Ground-state conditions that use the Hamiltonian: 6 electrons in 5 orbitals of the molecule C=C(O)NO with its H6–C1–C2–O3 dihedral at 100°

The molecule C₂H₅NO₂ (SMILES C=C(O)NO, with its heavy atoms numbered from the left), turned about its C1–C2 bond so that the dihedral H6–C1–C2–O3 is 100° (from 179°). Bond lengths in Å: C1–C2 1.33. We keep 6 electrons in 5 localized RHF/6-31G orbitals, and freeze the other 34. Filled in the mean field: 1 = σ(C1–C2), 2 = p(O3), 3 = π(C1–C2). Empty: 4 = p(C2), 5 = σ*(C1–C2).

H = Σ h_pq E_pq + ½ Σ (pq|rs)(E_pq E_rs − δ_qr E_ps), where E_pq = a_p†a_q + b_p†b_q, and a and b annihilate up and down electrons. Our bounds are for this finite model, defined by these rounded integrals, with h_pq = h_qp, (pq|rs) = (qp|rs) = (rs|pq) and all others zero. Repulsion integrals under 3 were replaced by their mean field. All energies are in millihartree.
h11 = −3196, h22 = −2369, h33 = −2160, h44 = −2153, h55 = −1859, h12 = 14, h13 = 45, h14 = −15, h15 = 18, h23 = −55, h24 = −49, h25 = −9, h34 = −30, h45 = 16
(11|11) = 765, (11|22) = 303, (11|33) = 483, (11|44) = 503, (11|55) = 681, (22|22) = 705, (22|33) = 245, (22|44) = 387, (22|55) = 296, (33|33) = 471, (33|44) = 350, (33|55) = 485, (44|44) = 527, (44|55) = 482, (55|55) = 667
(12|12) = 3, (13|13) = 49, (14|14) = 37, (15|15) = 143, (23|23) = 4, (24|24) = 59, (25|25) = 3, (34|34) = 24, (35|35) = 28, (45|45) = 31
(11|13) = −3, (11|15) = −24, (11|23) = 11, (11|24) = 59, (11|25) = 4, (11|34) = 8, (11|45) = −3, (22|13) = −21, (22|14) = 7, (22|15) = −44, (22|23) = −8, (22|24) = −116, (22|25) = −7, (22|34) = 26, (33|15) = 57, (33|24) = 31, (33|25) = 4, (33|34) = −30, (44|14) = 6, (44|15) = −87, (44|23) = 15, (44|24) = 39, (44|34) = 44, (44|45) = −3, (55|15) = 7, (55|23) = 7, (55|24) = 54, (55|25) = 4
(12|13) = 3, (12|14) = 9, (12|35) = −3, (12|45) = −8, (13|24) = 4, (13|25) = −4, (13|35) = 20, (13|45) = −16, (14|25) = −7, (14|35) = −13, (14|45) = −27, (15|23) = −11, (15|24) = −14, (15|34) = −41, (23|24) = 9, (23|34) = 6, (24|25) = 3, (24|34) = 7, (25|45) = 7

We want to raise a lower bound on the energy E of the lowest singlet by using that it is an eigenstate, and not just any state. The variational 2-RDM (two-electron reduced density matrix) lower bound, or bootstrap, is a semidefinite program. Its unknowns are the one- and two-body moments (expectation values), and it minimizes ⟨H⟩ under conditions that the true state meets. The moments that it finds, the minimizer, need not be those of any state. They can be taken real, and averaged over spin rotations. They obey the sum rules ⟨N⟩ = 6, ⟨E_pq N⟩ = 6⟨E_pq⟩ and ⟨S²⟩ = 0, with ⟨b_p†a_q S₊⟩ = 0 since S₊ = Σ a_p†b_p annihilates a singlet. The usual conditions are ⟨O†O⟩ ≥ 0 for every O that removes two electrons (the P condition), adds two (Q) or moves one (G), and each splits into a singlet and a triplet block by the spin of O. We first tried the removal, attachment and spin-flip conditions below on top of P, Q and G, with thresholds just under the exact ones, but together they closed under 1% of the gap. So, to give them more to do, we start with P and Q alone. At each step we try further conditions, going on to larger ones, up to a limit, if none gains much. We shortlist them by their results, and from that list keep the cheapest that gains at least half as much as the best.

For orbital 1, say, α1 = a1†a1, β1 = b1†b1, α1′ = 1 − α1, n1 = E11, m1 = 2 − n1, S1 is its spin, and z1, s1 and d1 project on zero, single and double occupation. A configuration lists the number of electrons in each orbital. The upper bound comes from a trial state, here the lowest singlet eigenvector, at −9513.751. Its main configurations, with their weights rounded down, are 22200 98.4%, 22110 0.46%, 02202 0.28%, 12111 0.26%, 22020 0.19%, 20220 0.19%. Numbers are computed in floating point unless they are called proved. Proved bounds are rounded outwards. Unproved energies and gains can be off by 1 in their last digit, as we round them so that they add up. Working uses the printed numbers, an expectation value given without working uses the unrounded moments, and a 0 may be a small number rounded.

If O takes the state into sectors whose energies are all at least E + Δ, then ⟨O†[H, O]⟩ ≥ Δ⟨O†O⟩. With O a combination of single annihilators (removal) or creators (attachment), this is a matrix condition on the two-body moments, as in the extended Koopmans theorem. For spin flips, O is a combination of the a_p†b_q, and we add the same inequality for O†, which cancels the three-body terms.

We need proved thresholds Δ. The trial state proves E ≤ −9513.751, and P, Q and G prove these bounds on the neighbouring sectors, all rounded outwards.
Removing an electron gives a doublet, at least −9248.103. So removal energies are at least −9248.103 − (−9513.751) ≥ 265.
Adding an electron gives a doublet, at least −9314.909. So attachment energies are at least −9314.909 − (−9513.751) ≥ 198.
Flipping a spin gives a triplet, at least −9389.576. So spin-flip energies are at least −9389.576 − (−9513.751) ≥ 124.

Step 1. P and Q give −9543.273, which leaves a gap of 29.522. We show a few of the moments, rounded, in units of 10⁻³. We mostly pick ones that differ a lot from the trial state's, or that a test below depends on.
moment | meaning | trial state | minimizer
m3 | holes in π(C1–C2) | 12 | 84
n4n5 | electrons in p(C2) times electrons in σ*(C1–C2) | 3 | 69
S3·S4 | spin correlation of π(C1–C2) and p(C2) | −5 | −48
E43² | a pair from π(C1–C2) to p(C2) | −89 | −180
E51² | a pair from σ(C1–C2) to σ*(C1–C2) | −106 | −251
E54² | a pair from p(C2) to σ*(C1–C2) | 4 | 14
E51E43 | electrons from σ(C1–C2) to σ*(C1–C2) and from π(C1–C2) to p(C2) | 93 | 509
Against the trial state, the minimizer changes the terms of H that move no electrons by +46.20. Among the others, it saves most on moving two electrons from σ(C1–C2) and π(C1–C2) to p(C2) and σ*(C1–C2) (−27.80), then a pair from σ(C1–C2) to σ*(C1–C2) (−20.68), then an electron from σ(C1–C2) to σ*(C1–C2) (−18.78).

The largest Δ at which each condition holds in the trial state is 282 for removal, 202 for attachment and 127 for spin flips, and in the minimizer 291, 199 and 87. That leaves out the eigenvectors of the right-hand side's matrix with eigenvalues under 0.0001.

At each step we search separately for broken removal, attachment and spin-flip inequalities, and reserve up to two numbered tests for them in this step, and up to one in each later step, even if other kinds of test promise more. To find the other numbered tests, we scan thousands of simple inequalities at the minimizer, and pick a few that it breaks, favouring short ones with a large estimated gain.

(1) This tests the energy of flipping a spin in π(C1–C2) and p(C2), with O = 2 a3†b3 − a3†b4 − a4†b3. We write out the commutator's largest terms, with the moments as plain numbers, and add the others last.
⟨[O†, [H, O]]⟩ = ⟨338 + 390 E43 + 150 E43² + (304/3) E41E53 − (148/3) E51E43 + 272 E51m3 − 332 E53E31 + …⟩ = 338 + 390(0.3101) + 150(−0.1798) + (304/3)(−0.2541) − (148/3)(0.5088) + 272(0.0827) − 332(0.0413) + (−26.55) ≈ 363.35
⟨O†O + OO†⟩ = ⟨2 + 3 m3 − n4 − 8 z3 + m3n4 + (4/3) S3·S4 + 4 E43 − 8 E43m3 − 2 E43²⟩ = 3.997
With Δ = 124, ⟨[O†, [H, O]]⟩ − Δ⟨O†O + OO†⟩ = 363.35 − 124(3.997) ≈ −132.28, which is impossible. The trial state gives 28.69. Mixing in 132.28/160.97 ≈ 82% of the trial state would repair it, so alone it can close at most that much of the gap.

(2) An orbital that is empty or doubly occupied acts as a spin ½ (Anderson's pseudospin), which adding a pair flips. W = ¼[(n4 − 1)(n5 − 1) + (E45² + E54²)] is a product of the pseudospins of p(C2) and σ*(C1–C2). It is ¼ or −¾ if neither is singly occupied, and otherwise 0. So W ≤ ¼(1 − s4).
⟨¼(1 − s4) − W⟩ = ⟨¼ n5 + ½ d4 − ¼ n4n5 − ½ E54²⟩ = ¼(34) + ½(12) − ¼(69) − ½(14) = −9.75, which is impossible. The trial state gives 1.9. So alone it can close at most 9.75/11.65 ≈ 84% of the gap.

Erdahl's T2 condition is ⟨O†O + OO†⟩ ≥ 0 for any sum O of products of a creator followed by two annihilators. The three-body terms cancel. Three sets in braces give the orbitals for each of O's three factors. Doublet or quartet limits O to that spin.
A condition's cost is its number of Lagrange multipliers: one for an equation or inequality, and r(r + 1)/2 for each spin block with r rows, which makes 1000 for P, Q and G. Its least eigenvalue is that of its matrix at the current minimizer, in the moments' units, with a row for each distinct product of operators. Its gain is the rise in the bound when we add it and solve again.
To search for good orbitals for a type of condition, we estimate the gains of many choices, solve with up to three of the most promising, and list the best. Other candidates may just take the orbitals of a numbered test. In all we solve with 12 conditions, and list 9.
condition | cost | least eigenvalue | gain
(1) alone | 1 | – | 5.318
(2) alone | 1 | – | 1.882
doublet T2 on {1,5}†{1}{4} | 10 | −13 | 3.512
removal energies ≥ 265 | 15 | – | 0.000
attachment energies ≥ 198 | 15 | – | 0.000
T2 on {3,4}†{1,5}{1,5} | 39 | −46 | 16.353
singlet G | 325 | −116 | 27.372
triplet G | 325 | −9.3 | 1.723
spin-flip energies ≥ 124 | 325 | – | 7.611
We keep T2 on {3,4}†{1,5}{1,5}, and the gap falls to 13.169.

Step 2.
moment | meaning | trial state | minimizer
d5 | σ*(C1–C2) doubly occupied | 3 | 11
m1 | holes in σ(C1–C2) | 9 | 18
m3 | holes in π(C1–C2) | 12 | 39
n4 | electrons in p(C2) | 17 | 46
E51² | a pair from σ(C1–C2) to σ*(C1–C2) | −106 | −198

(3) This tests the amplitude for moving a pair from σ(C1–C2) to σ*(C1–C2) with the G operators u = b1†a5 and v = b5†a1.
⟨u†u⟩ = ⟨β1′α5⟩ = ⟨¼ m1n5 + ⅓ S1·S5⟩ = ¼(19) + ⅓(3) = 5.75
⟨v†v⟩ = ⟨α1β5′⟩ = ⟨1 − ½ m1 − ½ n5 + ¼ m1n5 + ⅓ S1·S5⟩ = 1000 − ½(18) − ½(16) + ¼(19) + ⅓(3) ≈ 989
⟨u†v⟩ = ⟨−a5†b5†b1a1⟩ = ⟨−½ E51²⟩ = −½(−198) = 99
For O = 15u − v, ⟨O†O⟩ = 225(5.75) + 989 − 30(99) ≈ −687, which is impossible. The trial state gives 77.

(4) W = S4·S5 − S3·S5 vanishes unless σ*(C1–C2) has an unpaired electron. If only orbital 4 has one too, W ≥ −¾, and if only 3 has, W ≥ −¼. If both have, W is 0 in the quartet and ±½√3 in the doublets. So, rounding down, W ≥ −⅞ s5.
⟨⅞ s5 + S4·S5 − S3·S5⟩ = ⅞(−6) + 0 − 1 = −6.25, which is impossible. The trial state gives 0.7.

We can ask that a few orbitals have a positive reduced density matrix, with only the electron numbers and spins that the other orbitals can complete. Its higher moments are new unknowns, shared with any other condition on those orbitals. The stability condition is ⟨[O†, [H, O]]⟩ ≥ 0 for every combination O of the E_pq, which keeps N and S and so can't lower the energy. A density matrix has a row for each allowed state. Higher moments are chosen to make the least eigenvalue as large as possible, even where kept conditions share them.
We solve with 13 conditions, and list 11.
condition | cost | least eigenvalue | gain
(3) alone | 1 | – | 2.173
(4) alone | 1 | – | 0.822
removal energies ≥ 265 | 15 | – | 0.000
density matrix of {1,5} | 15 | −2.3 | 2.384
attachment energies ≥ 198 | 15 | – | 0.000
doublet T2 on {1,5}†{3}{1,5} | 36 | −8.8 | 2.832
T2 on {1,3,4,5}†{3}{5} | 46 | −6.0 | 2.690
triplet G | 325 | −5.3 | 4.069
stability condition | 325 | – | 0.000
singlet G | 325 | −35 | 11.239
spin-flip energies ≥ 124 | 325 | – | 1.264
The last addition has raised the gain of triplet G from 1.723 to 4.069. We keep singlet G, and the gap falls to 1.930.

Step 3. The unit is now 10⁻⁴.
moment | meaning | trial state | minimizer
z1 | σ(C1–C2) empty | 33 | 41
m1n4 | holes in σ(C1–C2) times electrons in p(C2) | 47 | 136
n4n5 | electrons in p(C2) times electrons in σ*(C1–C2) | 30 | 111
S3·S4 | spin correlation of π(C1–C2) and p(C2) | −51 | −64
E51² | a pair from σ(C1–C2) to σ*(C1–C2) | −1060 | −1182
With K = n4 + n5 electrons excited, ⟨K(K − 1)⟩/⟨K⟩ would be 1 for double excitations alone. It is 0.82 in the trial state and 1.41 in the minimizer, whose excitations come in larger bunches.

(5) An odd number of electrons in π(C1–C2) leaves a net spin. With Y = m3 − 1 and T = 2 S2 + S3 + 2 S4, Y + 2Tz is odd, so its square is at least 1, and averaging over rotations gives 3Y² + 4T² ≥ 3.
⟨Y²⟩ = ⟨1 − m3 + 2 z3⟩ = 10000 − 147 + 2(30) = 9913
⟨T²⟩ = ⟨3 s2 + ¾ s3 + 3 s4 + 4 S2·S3 + 8 S2·S4 + 4 S3·S4⟩ = 3(−3) + ¾(88) + 3(89) + 4(−2) + 8(−6) + 4(−64) = 12
⟨3Y² + 4T² − 3⟩ = 3(9913) + 4(12) − 30000 = −213, which is impossible. The trial state gives 90.

(6) The spin of σ(C1–C2) can't pair fully with π(C1–C2) and σ*(C1–C2) at once. They have spin j ≤ 1, and its product with a spin ½ is at least −(j + 1)/2. So S1·(S3 + S5) ≥ −s1.
⟨s1 + S1·S3 + S1·S5⟩ = 17 + (−9) + (−18) = −10, which is impossible. The trial state gives 1.6.

We solve with 11 conditions, and list 9.
condition | cost | least eigenvalue | gain
(6) alone | 1 | – | 0.096
T2 on {1,5}†{1}{5} | 13 | −6.6 | 0.136
removal energies ≥ 265 | 15 | – | 0.000
attachment energies ≥ 198 | 15 | – | 0.000
(5) for every choice of orbitals | 30 | – | 0.151
(6) for every choice of orbitals | 30 | – | 0.186
doublet T2 on {2,4}†{2}{1,5} | 36 | −16 | 0.158
triplet G | 325 | −28 | 0.945
spin-flip energies ≥ 124 | 325 | – | 0.000
The last addition has cut the gain of spin-flip energies ≥ 124 from 1.264 to 0.000. We keep triplet G, and the gap falls to 0.985.

Step 4.
moment | meaning | trial state | minimizer
m1m3 | holes in σ(C1–C2) times holes in π(C1–C2) | 28 | 81
n4n5 | electrons in p(C2) times electrons in σ*(C1–C2) | 30 | 99
E31² | a pair from σ(C1–C2) to π(C1–C2) | 35 | 44
E51E43 | electrons from σ(C1–C2) to σ*(C1–C2) and from π(C1–C2) to p(C2) | 927 | 1047
E53E14 | electrons from π(C1–C2) to σ*(C1–C2) and from p(C2) to σ(C1–C2) | 4 | 24
Against the trial state, the minimizer changes the terms of H that move no electrons by +1.02. Among the others, it saves most on moving two electrons from σ(C1–C2) and π(C1–C2) to p(C2) and σ*(C1–C2) (−1.04), then a pair from σ(C1–C2) to p(C2) (−0.81), then a pair from π(C1–C2) to σ*(C1–C2) (−0.72).
⟨K(K − 1)⟩/⟨K⟩ is 1.30, against 0.82 in the trial state.

(7) This tests the amplitude for moving two electrons from π(C1–C2) and p(C2) to σ(C1–C2) and σ*(C1–C2) with the T2 operators u = b1†a1a3 and v = b4†a1a5, writing (u,v) for ⟨u†v + vu†⟩.
(u,u) = ⟨α1β1′α3 + α1′β1α3′⟩ = ⟨½ m1 − z1 + ⅔ S1·S3⟩ = ½(98) − 39 + ⅔(−4) ≈ 7.3
(v,v) = ⟨α1β4′α5 + α1′β4α5′⟩ = ⟨½ n5 + ¼ m1n4 − ¼ m1n5 − ¼ n4n5 + ⅓ S1·S4 + ⅓ S1·S5 + ⅓ S4·S5⟩ = ½(98) + ¼(102) − ¼(167) − ¼(99) + ⅓(5) + ⅓(−16) + ⅓(−9) ≈ 1.3
(u,v) = ⟨−a5†b1†b4a3⟩ = ⟨−⅙ E13E54 − ⅓ E53E14⟩ = −⅙(35) − ⅓(24) ≈ −13.8
For O = u + v, (O,O) = 7.3 + 1.3 + 2(−13.8) = −19, which is impossible. The trial state gives 1.3.

(8) W = ¼[(n1 − 1)(n3 − 1) + (E13² + E31²)] is a product of the pseudospins of σ(C1–C2) and π(C1–C2). It is ¼ or −¾ if neither is singly occupied, and otherwise 0. So W ≤ ¼(1 − s3).
⟨¼(1 − s3) − W⟩ = ⟨¼ m1 + ½ z3 − ¼ m1m3 − ½ E31²⟩ = ¼(98) + ½(22) − ¼(81) − ½(44) = −6.75, which is impossible. The trial state gives 10.3. So alone it can close at most 6.75/17.05 ≈ 40% of the gap.

We solve with 9 conditions, and list 8.
condition | cost | least eigenvalue | gain
(8) alone | 1 | – | 0.048
(7) with any coefficients | 3 | −9.6 | 0.246
removal energies ≥ 265 | 15 | – | 0.000
attachment energies ≥ 198 | 15 | – | 0.000
(8) for every choice of orbitals | 20 | – | 0.048
(6) for every choice of orbitals | 30 | – | 0.000
T2 on {1,4}†{1}{3,5} | 46 | −9.7 | 0.292
spin-flip energies ≥ 124 | 325 | – | 0.000
We keep (7) with any coefficients, and the gap falls to 0.739.

Step 5. The unit is now 10⁻⁵.
moment | meaning | trial state | minimizer
d5 | σ*(C1–C2) doubly occupied | 307 | 358
m1n4 | holes in σ(C1–C2) times electrons in p(C2) | 475 | 965
n4n5 | electrons in p(C2) times electrons in σ*(C1–C2) | 295 | 830
S1·S4 | spin correlation of σ(C1–C2) and p(C2) | 65 | 136
E41E53 | electrons from σ(C1–C2) to p(C2) and from π(C1–C2) to σ*(C1–C2) | −1100 | −67
⟨K(K − 1)⟩/⟨K⟩ is 1.20, against 0.82 in the trial state.

(9) This tests the spins and occupations of σ(C1–C2), p(C2) and σ*(C1–C2) with the T2 operators u = b5†a4a5 and v = b1†a1a4.
(u,u) = ⟨α4α5β5′ + α4′α5′β5⟩ = ⟨½ n5 − d5 + ⅔ S4·S5⟩ = ½(975) − 358 + ⅔(−166) ≈ 18.8
(v,v) = ⟨α1β1′α4 + α1′β1α4′⟩ = ⟨½ m1 − z1 + ⅔ S1·S4⟩ = ½(964) − 359 + ⅔(136) ≈ 214
(u,v) = ⟨a1†b5†b1a5⟩ = ⟨−⅔ S1·S5⟩ = −⅔(−177) = 118
For O = 3u − 2v, (O,O) = 9(18.8) + 4(214) − 12(118) ≈ −391, which is impossible. The trial state gives 23.

(10) The spin of p(C2) can couple to σ(C1–C2) only while that holds one electron, and S1·S4 is −¾ in a singlet and ¼ in a triplet. So S1·S4 ≤ ¼ s1.
⟨¼ s1 − S1·S4⟩ = ¼(246) − 136 = −74.5, which is impossible. The trial state gives 6.3.

T1 is like T2, but for products of three annihilators. T2′ extends T2 by letting each of its two squares add its own single annihilators, on any of the same orbitals, to O. Braces limit O to some orbitals.
We solve with 31 conditions, and list 12. From a long list like this one we also drop some at random, but never the best of all.
condition | cost | least eigenvalue | gain
(9) alone | 1 | – | 0.069
removal energies ≥ 265 | 15 | – | 0.000
density matrix of {1,4} | 15 | −38 | 0.077
attachment energies ≥ 198 | 15 | – | 0.000
(10) for every choice of orbitals | 20 | – | 0.095
T1 on {1,3,5} | 37 | −63 | 0.086
T2 on {1,4}†{1}{3,5} | 46 | −27 | 0.046
T2 on {1,3,4}†{5}{1,3} | 99 | −59 | 0.128
T1 on {1,3,4,5} | 220 | −79 | 0.331
doublet T2 on {1,5}†{1,5}{2,3,4} | 300 | −117 | 0.231
spin-flip energies ≥ 124 | 325 | – | 0.000
T2′ on {1,5}†{1,5}{2,3} | 336 | −80 | 0.221
We keep T1 on {1,3,4,5}, and the gap falls to 0.408.

How much does the threshold matter? The least spin-flip energy, from the sectors' lowest eigenvalues, is 126.8. We impose the spin-flip condition with several thresholds, valid or not.
Δ | bound at the start | with our other additions
−76 | −9543.265 | −9514.159
124 | −9535.662 | −9514.159
132 | −9534.209 | −9514.141
177 | −9514.417 | −9493.201
227 | over 100 above the trial state | over 100 above the trial state
From Δ = 177 on, a result lies above the trial state's −9513.751. So a threshold that is only guessed can give a false bound.

Our five additions cost 912. Leaving out each addition in turn would lose 0.000, 6.193, 0.797, 0.022 and 0.331. So T2 on {3,4}†{1,5}{1,5} could now be dropped. For comparison, P, Q and G leave 1.031 alone, or 0.005 with all of T2′.

For the conditions that we kept, the Lagrange multipliers write H as a constant plus terms with nonnegative expectation values (a sum-of-squares certificate, too long to print). Rounding them and the trial state, checking in exact arithmetic and rounding the result outwards proves −9514.160 ≤ E ≤ −9513.751.
Evaluating the certificate in the trial state shows where the remaining gap is, rounded so as to add up: 0.017 in P, 0.058 in Q, 0.167 in singlet G, 0.064 in triplet G, 0.022 in (7) with any coefficients and 0.080 in T1 on {1,3,4,5}. The other condition has under 0.001.